Blume–Capel model on the layered tetragonal lattice, with J₁, J₂, J₃, J₄, h and D

The infinite layered tetragonal lattice consists of the integer points (x, y, z), with metric R² = 2x² + 2y² + 3z². Each site has a spin S = 0 or ±1, and H = Σ J SᵢSⱼ + Σ D Sᵢ² − Σ h Sᵢ, counting each pair once, with couplings labelled by symmetry class.

class | R² | example | pairs per site
1 | 2 | (0,0,0) to (1,0,0) | 2
2 | 3 | (0,0,0) to (0,0,1) | 1
3 | 4 | (0,0,0) to (1,1,0) | 2
4 | 5 | (0,0,0) to (1,0,1) | 4

Bound the ground-state energy per site, E₀, for (J₁, J₂, J₃, J₄, h, D) = (5, 4, 5, 2, 29, 3), (4, −3, 3, 2, 22, 1), (20, 11, 1, 2, 77, 17) and (12, 8, 1, 1, 49, 4).

With spatial averages M = ⟨S⟩, Q = ⟨S²⟩ and C = ⟨SᵢSⱼ⟩, the energy per site is E = 2J₁C₁ + J₂C₂ + 2J₃C₃ + 4J₄C₄ − hM + DQ. An inequality that holds in every state of a small cluster can be averaged over all the cluster's symmetry images. That makes it a linear constraint on these moments in any configuration, periodic or not. Below, a, b, c, … are the values on a cluster's sites, in order, and brackets give the classes of their pairs. Each step adds a constraint that the last optimum violates, and minimizes E again. The steps were picked from a wider search, with the final certificate known.

For (5, 4, 5, 2, 29, 3), E = −29M + 3Q + 10C₁ + 4C₂ + 10C₃ + 8C₄. Term by term, E ≥ −61 at the moments (M, Q, C₁, C₂, C₃, C₄) = (1, 0, −1, −1, −1, −1).
On the site a (0,0,0), the integer N = a has ⟨N⟩ = M and ⟨N²⟩ = Q, so N(N−1) ≥ 0 gives L₁ = −M + Q ≥ 0. It was −1 at the last optimum; now linear programming gives E ≥ −58 at (1, 1, −1, −1, −1, −1).
On (0,0,0), (1,1,0) [in class 3], −a − b + ab ≥ −1 in all 3² states, so L₂ = 1 − 2M + C₃ ≥ 0. It was −2; now E ≥ −38 at (1, 1, −1, −1, 1, −1).
On the square a (0,0,0), b (1,0,0), c (0,1,0), d (1,1,0) [ab, ac, bd, cd in class 1; ad, bc in 3], N = a+b+c+d has ⟨N⟩ = 4M and ⟨N²⟩ = 4Q + 8C₁ + 4C₃, so (N−1)(N−2) ≥ 0 gives L₃ = 1 − 6M + 2Q + 4C₁ + 2C₃ ≥ 0. It was −5; now E ≥ −51/2 at (1, 1, 1/4, −1, 1, −1).
On the rectangle a (0,0,0), b (1,0,0), c (0,0,1), d (1,0,1), add these lines, whose means follow the arrows:
  −(a + b + c + d) → −4M
  ab + cd → 2C₁
  ac + bd → 2C₂
  ad + bc → 2C₄
Over 3⁴ states the least sum is −2, so L₄ = 1 − 2M + C₁ + C₂ + C₄ ≥ 0. It was −11/4; now E ≥ −33/2 at (0, 0, 1/4, −1/4, −1, −1).
On the sites of L₃, N = a+b+c+d has ⟨N⟩ = 4M and ⟨N²⟩ = 4Q + 8C₁ + 4C₃, so N(N−1) ≥ 0 gives L₅ = −M + Q + 2C₁ + C₃ ≥ 0. It was −1/2; now E ≥ −16 at (1/4, 1/4, 1/4, 1/4, −1/2, −1).
On the tetrahedron a (0,0,0), b (1,1,0), c (1,0,1), d (0,1,1), add:
  −(a + b + c + d) → −4M
  ab + cd → 2C₃
  ac + ad + bc + bd → 4C₄
Over 3⁴ states the least sum is −2, so L₆ = 1 − 2M + C₃ + 2C₄ ≥ 0. It was −2; now E ≥ −12 at (1/4, 1/4, 1/4, −3/4, −1/2, 0).
The certificate is E + 12 = 5L₂ + L₃ + 4L₄ + L₅ + 2L₆, in which no term is negative. From above, a search of periodic cells suggests S = −1 at (0,0,0); S = 0 at (1,0,0); otherwise S = +1, with periods (1,1,1), (1,−1,1), (−1,1,1) (4-site cell). Per cell SᵢSⱼ sums to 0 over 8, −2 over 4, −4 over 8 and 0 over 16 pairs, and the moments are (1/4, 3/4, 0, −1/2, −1/2, 0), so E₀ = −12.
Relative to the ordering energy (a uniformly random configuration’s energy minus this one’s), 2 + 12 = 14, the gap went 350%, 329%, 186%, 96%, 32%, 29%, 0, and dropping one constraint reopens it to 48% (L₂), 17% (L₃), 39% (L₄), 3.6% (L₅) or 29% (L₆). The simpler choice of S = −1 where y + z ≡ 0 mod 2; otherwise S = +1 (2-site cell) has moments (0, 1, 0, −1, −1, 0), so the certificate's nonzero term is L₃ = 1, and it lies 1 above the lower bound.

For (4, −3, 3, 2, 22, 1), E = −22M + Q + 8C₁ − 3C₂ + 6C₃ + 8C₄. With L₁ to L₆, E ≥ −16 at (1, 1, 1/4, 1, 1, 0).
On (0,0,0), (1,0,0) [in class 1], −a − b + ab ≥ −1 in all 3² states, so L₇ = 1 − 2M + C₁ ≥ 0. It was −3/4; now E ≥ −13 at (1/2, 1, 0, 1, 0, 0).
The certificate is E + 13 = L₃ + 4L₆ + 4L₇ + (1 − Q) + 3(1 − C₂). Take S = −1 at (0,0,0); otherwise S = +1, with periods (0,0,1), (2,0,0), (0,2,0) (4-site cell). Per cell SᵢSⱼ sums to 0 over 8, 4 over 4, 0 over 8 and 0 over 16 pairs, which matches the optimum, so E₀ = −13.
Relative to the ordering energy, 2/3 + 13 = 41/3, the gap went 22%, 0, and dropping one constraint reopens it to 4.4% (L₃), 59% (L₆) or 22% (L₇). For general couplings the multipliers are (2J₃ + h − 4J₁ − 6J₄)/3 on L₂, (4J₁ + 4J₃ − h)/6 on L₃, 2J₄ on L₆, (2h − 2J₁ − 8J₃)/3 on L₇, (4J₁ + 4J₃ − h − 3D)/3 on (1 − Q) and −J₂ on (1 − C₂). Varying h alone, the proof holds for 22 ≤ h ≤ 25.

For (20, 11, 1, 2, 77, 17), E = −77M + 17Q + 40C₁ + 11C₂ + 2C₃ + 8C₄. With L₁ to L₇, E ≥ −36 at (1/4, 1/4, −1/2, −1, 1, 1).
On the sites of L₇, (a+b)(a+b−1) ≥ 0 gives L₈ = −M + Q + C₁ ≥ 0. It was −1/2; now E ≥ −32 at (1/2, 1/2, 0, −1, 1/2, 1).
On (0,0,0), (0,0,1) [in class 2], (a+b)(a+b−1) ≥ 0 gives L₉ = −M + Q + C₂ ≥ 0. It was −1; now E ≥ −29 at (1/2, 1/2, 0, 0, 1/2, 0).
On (0,0,0), (1,0,0), (0,0,1) [ab in 1; ac in 2; bc in 4], −5a − 3b − 3c + 3a² + b² + c² + 4ab + 4ac + 2bc ≥ −2 in all 3³ states, so L₁₀ = 2 − 11M + 5Q + 4C₁ + 4C₂ + 2C₄ ≥ 0. It was −1; now E ≥ −137/5 at (9/20, 11/20, −1/10, 3/10, 1/2, −3/10).
On a (0,0,0), b (1,0,0), c (0,1,0), d (0,0,1), e (1,0,1), f (0,1,1), add:
  −5(b + c + e + f) − 10(a + d) → −40M
  5(a² + d²) + b² + c² + e² + f² → 14Q
  6(ab + ac + de + df) → 24C₁
  5ad + 2(be + cf) → 9C₂
  2(bc + ef) → 4C₃
  2(ae + af + bd + cd) → 8C₄
Over 3⁶ states the least sum is −9, so L₁₁ = 9 − 40M + 14Q + 24C₁ + 9C₂ + 4C₃ + 8C₄ ≥ 0. It was −7/5; now E ≥ −508/19 at (37/76, 39/76, −1/38, 17/38, 33/38, −17/38).
On the sites of L₂, (b−a)(b−a−1) ≥ 0 gives L₁₂ = Q − C₃ ≥ 0. It was −27/76; now E ≥ −53/2 at (1/4, 3/4, −1/2, −1/2, 3/4, 1/2).
The certificate is E + 53/2 = (1/3)L₄ + (107/6)L₇ + (7/6)L₈ + (7/6)L₁₀ + (2/3)L₁₁ + (2/3)L₁₂. Take S = −1 at (0,0,0); S = 0 at (0,1,1); otherwise S = +1, with periods (1,1,0), (1,−1,0), (0,0,2) (4-site cell). Per cell SᵢSⱼ sums to −4 over 8, −2 over 4, 6 over 8 and 8 over 16 pairs, which matches the optimum, so E₀ = −53/2.
Relative to the ordering energy, 34/3 + 53/2 = 227/6, the gap went 25%, 15%, 6.6%, 2.4%, 0.63%, 0, and dropping one constraint reopens it to 35% (L₇), 0.063% (L₈), 2.1% (L₁₀), 2.4% (L₁₁) or 0.63% (L₁₂). Dropping just L₄ costs nothing. As C₂ = −1/2 + (11/3)L₄ + (7/6)L₇ + (47/6)L₈ + (5/6)L₁₀ − (2/3)L₁₁ − (8/3)L₁₂, any configuration within ε of E₀ has −1/2 − 4ε ≤ C₂ ≤ −1/2 + 11ε.

For (12, 8, 1, 1, 49, 4), E = −49M + 4Q + 24C₁ + 8C₂ + 2C₃ + 4C₄. With L₁ to L₁₂, E ≥ −91/4 at (1/4, 1, −1/2, −3/4, 1/4, 3/4).
On the sites of L₉, −a − b + ab ≥ −1 in all 3² states, so L₁₃ = 1 − 2M + C₂ ≥ 0. It was −1/4; now E ≥ −133/6 at (1/6, 5/6, −2/3, −2/3, 2/3, 2/3).
On a cluster of 7 sites, optimized weights (not listed), checked on all 3⁷ states, give L₁₄ = 45 − 184M + 70Q + 118C₁ + 59C₂ + 22C₃ + 44C₄ ≥ 0. It was −4/3; now E ≥ −177/8 at (1/8, 7/8, −3/4, −3/4, 3/4, 3/4).
The certificate is E + 177/8 = (21/8)L₄ + (21/16)L₅ + (241/16)L₇ + (1/2)L₉ + (97/32)L₁₃ + (1/32)L₁₄. Take S = 0 at (0,0,0); S = −1 at (1,0,1), (0,1,1), (0,0,2); otherwise S = +1, with periods (2,0,0), (0,2,0), (1,1,2) (8-site cell). Per cell SᵢSⱼ sums to −12 over 16, −6 over 8, 12 over 16 and 24 over 32 pairs, which matches the optimum, so E₀ = −177/8.
Relative to the ordering energy, 8/3 + 177/8 = 595/24, the gap went 2.5%, 0.17%, 0, and dropping one constraint reopens it to 1.4% (L₄), 1.2% (L₅), 30% (L₇), 2.5% (L₁₃) or 0.17% (L₁₄). Dropping just L₉ costs nothing. The simpler choice of S = −1 where x + y + z ≡ 0 mod 2; otherwise S = +1 (2-site cell) has moments (0, 1, −1, −1, 1, 1), so the certificate's nonzero term is L₁₄ = 4, and it lies (1/32)·4 = 1/8 above the lower bound.

The searches whose results were kept took 1 s.